Two-sided bounds on the ionization energies of PbSe

PbSe has a bond of 2.43 Å, with z pointing from Pb to Se. Ĥ is the Coulomb Hamiltonian of 10 electrons (46 more are frozen) in 8 orbitals: 10σ² 11σ² 12σ² 6π⁴ of Hartree–Fock (RHF) in def2-TZVP (whose core potential replaces a further 60 electrons, not counted in the labels), and the span of their 3 most occupied MP2 natural virtuals. Its rounded integrals define a finite-basis problem, not the continuum one. Energies are in eV, with totals counted from E(RHF) = −2591.734 Eh. The Fock levels are 10σ −22.61, 11σ −15.94, 12σ −9.09, 6π −8.62, 7π 2.81 and 13σ 7.12. Percentages are uncertified weights of vectors in excitations i → a of the RHF determinant (only the largest are listed).

ψ is the lowest of 328 ¹A₁ states (in C₂v). Bound the vertical ionization energies I₁ ≤ I₂ ≤ …, counted within each symmetry, to ²B₂ and ²A₁ states of PbSe⁺ in the same orbitals, with trial spaces of up to n + 1 holes and n particles (1h, 2h1p, …) and sharp floors under higher levels. Bounds are rounded outwards. Widths are taken from the printed bounds; other table entries, intermediate steps and diagnostics use unrounded values.

As exceptions, the intervals for I + ε and comparisons between bounds come from the printed numbers. In the tables, the Ritz value θ₁ is an upper bound, and so is rounded up.

A converged Temple bound fixes ψ's energy at −1.7379. Counted from there, Ritz values θ_j are upper bounds on I_j. Let W be the Gram matrix of their residuals, with W₁₁ = σ₁². Let β_m be level m + 1, rounded down after an untimed diagonalization and proved by a Cholesky factorization, so that I_(m+1) ≥ β_m. If θ_m < β_m, the eigenvalues of the m×m matrix θ_j δ_jk − W_jk/√((β_m − θ_j)(β_m − θ_k)) are lower bounds on I₁ to I_m (Lehmann; Temple for m = 1).

²B₂ has 588 states, beginning with 91% 6π hole, 85% 6π² → 7π, 88% 6π² → 7π and 54% 12σ² → 7π, and β₁ = 13.47, β₂ = 14.30 and β₃ = 14.68. The bare 6π hole has θ = 8.625 + 1.738, and 32% of its variance is from 2h1p terms; its largest part is 24% 12σ 6π² → 7π 13σ. At 4h3p, θ₁ = 8.437, θ₂ = 13.535, W₁₁ = 0.7380, W₂₂ = 2.007 and |W₁₂| = 0.3204. Temple gives I₁ ≥ 8.437 − 0.7380/(13.47 − 8.437) ≈ 8.29. For m = 2 the diagonal is 8.437 − 0.7380/5.863 = 8.31 and 13.535 − 2.007/0.765 = 10.91, and the coupling 0.3204/√(5.863×0.765) = 0.151, so I₁ ≥ 8.30 and I₂ ≥ 10.91.
space | size | ms | θ₁ | σ₁ | I₁ ≥ (m = 1) | I₁ ≥ (m = 2) | I₁ ≥ (m = 3) | I₂ without β₁
1h | 1 | 0.9 | 10.37 | 6.93 | −5.08 | – | – | –
2h1p | 20 | 1 | 9.40 | 4.83 | 3.66 | – | – | ≤ 15.61
3h2p | 117 | 2 | 8.63 | 2.76 | 7.05 | −4.76 | −83.29 | [7.31, 13.81]
4h3p | 320 | 10 | 8.44 | 0.859 | 8.29 | 8.30 | 8.31 | [10.91, 13.54]
5h4p | 506 | 23 | 8.425 | 0.450 | 8.384 | 8.390 | 8.392 | [13.399, 13.478]
6h5p | 578 | 28 | 8.4206 | 0.0592 | 8.4198 | 8.4199 | 8.4199 | [13.4725, 13.4758]
At 3h2p, m = 3 is 58 times looser than Temple.

²A₁ has 616 states, beginning with 91% 12σ hole, 73% 12σ 6π → 7π, 87% 12σ 6π → 7π and 90% 12σ 6π → 7π, and β₁ = 13.19, β₂ = 13.88 and β₃ = 14.14. The bare 12σ hole has θ = 9.094 + 1.738, and 36% of its variance is from 2h1p terms; its largest part is 28% 12σ 6π² → 7π². At 2h1p, Temple gives I₁ ≥ 9.961 − 5.026²/(13.19 − 9.961) ≈ 2.13.
space | size | ms | θ₁ | σ₁ | I₁ ≥ (m = 1) | I₁ ≥ (m = 2) | I₁ ≥ (m = 3)
1h | 3 | 1 | 10.84 | 7.05 | −10.26 | – | –
2h1p | 26 | 1 | 9.97 | 5.03 | 2.13 | – | –
3h2p | 129 | 2 | 9.07 | 2.71 | 7.28 | −43.61 | –
4h3p | 334 | 9 | 8.90 | 1.36 | 8.47 | 8.47 | 8.00
5h4p | 528 | 28 | 8.863 | 0.466 | 8.812 | 8.819 | 8.821
6h5p | 602 | 37 | 8.8587 | 0.175 | 8.8516 | 8.8526 | 8.8529
At 3h2p, m = 2 is 29 times looser than Temple.

The best bounds, including those from β, compare with Koopmans' theorem (ε is the Fock level, as rounded) as follows, for the distinct tabulated levels enclosed to within 2 eV:
state | largest part | I | width/I | Koopmans' −ε | I + ε
1 ²B₂ | 91% 6π hole | [8.4199, 8.4206] | 0.0083% | 8.62 | [−0.2001, −0.1994]
1 ²A₁ | 91% 12σ hole | [8.8529, 8.8587] | 0.065% | 9.09 | [−0.2371, −0.2313]
2 ²B₂ | 85% 6π² → 7π | [13.4725, 13.4758] | 0.024% | – | –